Weighted clusters for a compass-type model on the J₁–J₂ simple cubic lattice, K = (1, 0.5)

Spins 1/2 with Pauli matrices σ = (X, Y, Z) sit on the infinite J₁–J₂ simple cubic lattice. Its 3D cell has one site (A), and A(1,0,0) is A shifted by (1,0,0) cells. Each cell's nine bonds form two symmetry classes:
class 1, K₁ = 1: x-bonds A–A(1,0,0), A–A(0,1,0), A–A(0,0,1) (first neighbours, making a connected net)
class 2, K₂ = 0.5: y-bonds A–A(1,1,0), A–A(1,−1,0), A–A(1,0,1), A–A(1,0,−1), A–A(0,1,1), A–A(0,1,−1) (second neighbours, making separate nets)
H = Σ K σᵞᵢσᵞⱼ counts each bond once. Here γ is the bond's own axis. Bound the ground-state energy per site, e.

Bounds are rounded outwards (lower ones down, upper ones up). Unless stated otherwise, gaps and percentages come from the printed numbers.

Let k₁, k₂ be the means of ⟨σᵞσᵞ⟩ over each class. Then e = 3k₁ + 3k₂. A site's half of its bonds splits by axis into anticommuting sums, with norms (3, 3) at A. Their squares add, so e ≥ −√(3² + 3²) ≥ −4.2427.

Any state bounds e from above. These repeat a unit along the given cell vectors, perhaps with commuting or disjoint gates on top, so that interval arithmetic can evaluate them on the infinite lattice.
optimized unit | repeated by | e ≤
two unentangled spins | (1,1,0) (1,0,1) (0,1,1) | −3 + 10⁻⁶
two spins with 18 commuting gates exp(−iθSᶻSᶻ), one a bond, in local axes | (1,1,0) (1,0,1) (0,1,1) | −3.0535
one 16-site cluster | (2,2,0) (2,−1,1) (1,−1,−2) | −3.0192
one 16-site cluster joined by four 4-site gates | (2,−2,0) (1,1,2) (1,1,−2) | −3.0280

For Anderson's cluster bound, spread one cell's total couplings, 3 for k₁ and 3 for k₂, over the matching terms in a cluster, to make an operator W. Averaged over its symmetry copies, ⟨W⟩ = e in the ground state, so e ≥ λ for its lowest eigenvalue λ. The weights can be tuned, and other terms added with weights that cancel over equivalent places, since neither changes that average. These are six of 50 clusters tried with tuned weights, each the best trade-off of bound and simplicity in its size range, except III, picked as a weaker contrast:
I, a tetrahedron with one of its 37 neighbours: A, A(1,0,0), A(0,−1,0), A(0,0,−1), A(1,−1,−1)
II, a tetrahedron with three of its 37 neighbours: A, A(1,0,0), A(0,−1,0), A(0,0,−1), A(1,−1,0), A(1,0,−1), A(0,−1,−1)
III, A with six of its 18 neighbours: A, A(1,0,0), A(−1,0,0), A(0,1,0), A(0,−1,0), A(0,0,1), A(0,0,−1)
IV, a tetrahedron with five of its 37 neighbours: A, A(1,0,0), A(0,−1,0), A(0,0,−1), A(0,−1,−1), A(1,−1,−1), A(1,−1,0), A(1,0,−1), A(−1,0,0)
V, a tetrahedron with seven of its 37 neighbours: A, A(1,0,0), A(0,−1,0), A(0,0,−1), A(1,−1,−1), A(1,−1,0), A(1,0,−1), A(0,−1,−1), A(−1,0,0), A(0,1,0), A(0,0,1)
VI, A with 13 of its 18 neighbours: A, A(−1,0,0), A(0,1,0), A(0,−1,0), A(0,0,1), A(0,0,−1), A(−1,1,0), A(−1,−1,0), A(−1,0,1), A(−1,0,−1), A(0,1,1), A(0,1,−1), A(0,−1,1), A(0,−1,−1)

The table has certified lower bounds on e, with the number of free weights in brackets. The gap is from a row's best bound to the best trial state's energy, relative to that energy's magnitude, 3.0535.
cluster | sites | bonds by class | equal weights | tuned weights | added pair terms | added four-site terms | gap | seconds
I | 5 | 3+6 | −3.3142 | −3.2966 (1) | −3.2966 (3) | −3.2966 (6) | 8.0% | <0.1
II | 7 | 9+9 | −3.2283 | −3.2271 (3) | −3.1983 (9) | −3.1983 (99) | 4.7% | 0.3
III | 7 | 6+12 | −3.2789 | none free | none free | none free | 7.4% | 0.1
IV | 9 | 13+14 | −3.1929 | −3.1761 (15) | −3.1398 (54) | not run | 2.8% | 2
V | 11 | 15+21 | −3.1878 | −3.1556 (8) | −3.1160 (30) | not run | 2.0% | 8
VI | 14 | 21+28 | −3.1650 | −3.1240 (9) | −3.0856 (39) | not run | 1.1% | 39
On VI, tuned weights close 37% of the gap from −3.1650 and added pair terms 34%.

Number the sites of VI from 1 to 14. Each row's terms share its weight evenly.
for | terms | equal weight | mean in a ground state of that W | tuned weight
k₁ | 1–2 | 1/7 | −0.964 | 1.1
k₁ | 1–3, 1–4, 1–5, 1–6 | 4/7 | −0.963 | 1.16
k₁ | 2–7, 2–8, 2–9, 2–10 | 4/7 | −0.941 | 1.34
k₁ | 3–7, 4–8, 5–9, 6–10 | 4/7 | −0.940 | −0.85
k₁ | 3–11, 3–12, 4–13, 4–14, 5–11, 5–13, 6–12, 6–14 | 8/7 | −0.962 | 0.25
k₂ | 1–7, 1–8, 1–9, 1–10 | 3/7 | −0.046 | 0.91
k₂ | 1–11, 1–12, 1–13, 1–14 | 3/7 | −0.088 | 0.64
k₂ | 2–3, 2–4, 2–5, 2–6 | 3/7 | −0.068 | 0.88
k₂ | 3–5, 3–6, 4–5, 4–6 | 3/7 | −0.092 | 0.15
k₂ | 7–9, 7–10, 8–9, 8–10 | 3/7 | −0.151 | 0.15
k₂ | 7–11, 7–12, 8–13, 8–14, 9–11, 9–13, 10–12, 10–14 | 6/7 | −0.132 | 0.27
Equal weights let k₂ be −0.151 on 7–9 but −0.046 on the equivalent 1–7. Tuning gives these two terms the weights 0.038 and 0.23, and both means become −0.081 in a mixture of the tuned W's lowest states. With these rounded weights, interval Cholesky factorization proves W ≥ −3.1240, so e ≥ −3.1240.

That optimum still tells apart operators that the lattice makes equivalent. Added terms equalize the sets (a), (b) and (c) in turn, each the best of up to four tried, using twelve of the 30 further free weights.
set | added terms | mean just before its turn | weight
(a) | X₁X₇, X₁X₈, X₁X₉, X₁X₁₀ | 0.955 | −1.073
(a) | X₁X₁₁, X₁X₁₂, X₁X₁₃, X₁X₁₄ | 0.952 | −1.16
(a) | X₂X₃, X₂X₄, X₂X₅, X₂X₆ | 0.979 | 0.981
(a) | X₄X₅, X₄X₆, X₃X₅, X₃X₆ | 0.979 | 0.483
(a) | X₈X₉, X₈X₁₀, X₇X₉, X₇X₁₀ | 0.955 | −0.172
(a) | X₇X₁₁, X₇X₁₂, X₈X₁₃, X₈X₁₄, X₉X₁₁, X₉X₁₃, X₁₀X₁₂, X₁₀X₁₄ | 0.956 | 0.941
(b) | Z₁Z₇, Z₁Z₈, Z₁Z₉, Z₁Z₁₀ | 0.069 | 0.453
(b) | Z₁Z₁₁, Z₁Z₁₂, Z₁Z₁₃, Z₁Z₁₄ | 0.054 | −0.432
(b) | Z₂Z₃, Z₂Z₄, Z₂Z₅, Z₂Z₆ | 0.056 | −0.058
(b) | Z₄Z₅, Z₄Z₆, Z₃Z₅, Z₃Z₆ | 0.055 | −0.039
(b) | Z₈Z₉, Z₈Z₁₀, Z₇Z₉, Z₇Z₁₀ | 0.062 | −0.035
(b) | Z₇Z₁₁, Z₇Z₁₂, Z₈Z₁₃, Z₈Z₁₄, Z₉Z₁₁, Z₉Z₁₃, Z₁₀Z₁₂, Z₁₀Z₁₄ | 0.074 | 0.111
(c) | Z₃Z₄, Z₅Z₆ | −0.015 | 0.001
(c) | Z₇Z₈, Z₉Z₁₀ | −0.040 | −0.011
(c) | Z₁₁Z₁₂, Z₁₁Z₁₃, Z₁₂Z₁₄, Z₁₃Z₁₄ | −0.016 | 0.01
The eleven earlier weights are now 0.856, 1.778, 0.149, 0.241, −0.024, 1.646, 0.604, 0.059, 0.022, 0.169, 0.5. With this rounding, W ≥ −3.0906, so e ≥ −3.0906, a gain of 0.0334. With unrounded weights, the three steps bring 81%, 10% and 9% of the gain. The table's −3.0856 comes from a separate certificate, with all 39 free weights tuned to seven decimals.

The best lower bound is the table's entry for VI with added pair terms, whose certificate isn't printed. So −3.0856 ≤ e ≤ −3.0535, which is 0.0535 to 0.0856 below the unentangled state's −3.
uncertified mean | optimum of cluster VI | best trial state | difference × coefficient in e
k₁ | −0.9718 | −0.9847 | −0.0387
k₂ | −0.0567 | −0.0331 | 0.0708
The last column adds up to 0.0321, which is cluster VI's gap.

Retuning cluster V, without added terms, at other values of K₂ gives these bounds, beside its uncertified means:
K₂ | e ≥ | k₁ | k₂
−0.1 | −3.0081 | −1.00 | 0.03
0.1 | −3.0072 | −1.00 | −0.02
0.3 | −3.0599 | −0.98 | −0.06
0.7 | −3.2870 | −0.92 | −0.12
0.9 | −3.4494 | −0.89 | −0.15
1.3 | −3.8548 | −0.79 | −0.19
Used as a trial state at another K₂, the original ground state has energy e + (6k₂)(K₂ − 0.5), which can't be below that row's bound. Since e ≤ −3.0535, K₂ = 0.9 gives k₂ ≥ (−3.4494 + 3.0535)/2.4 ≥ −0.165 and K₂ = 0.1 gives k₂ ≤ (−3.0072 + 3.0535)/(−2.4) ≤ −0.019.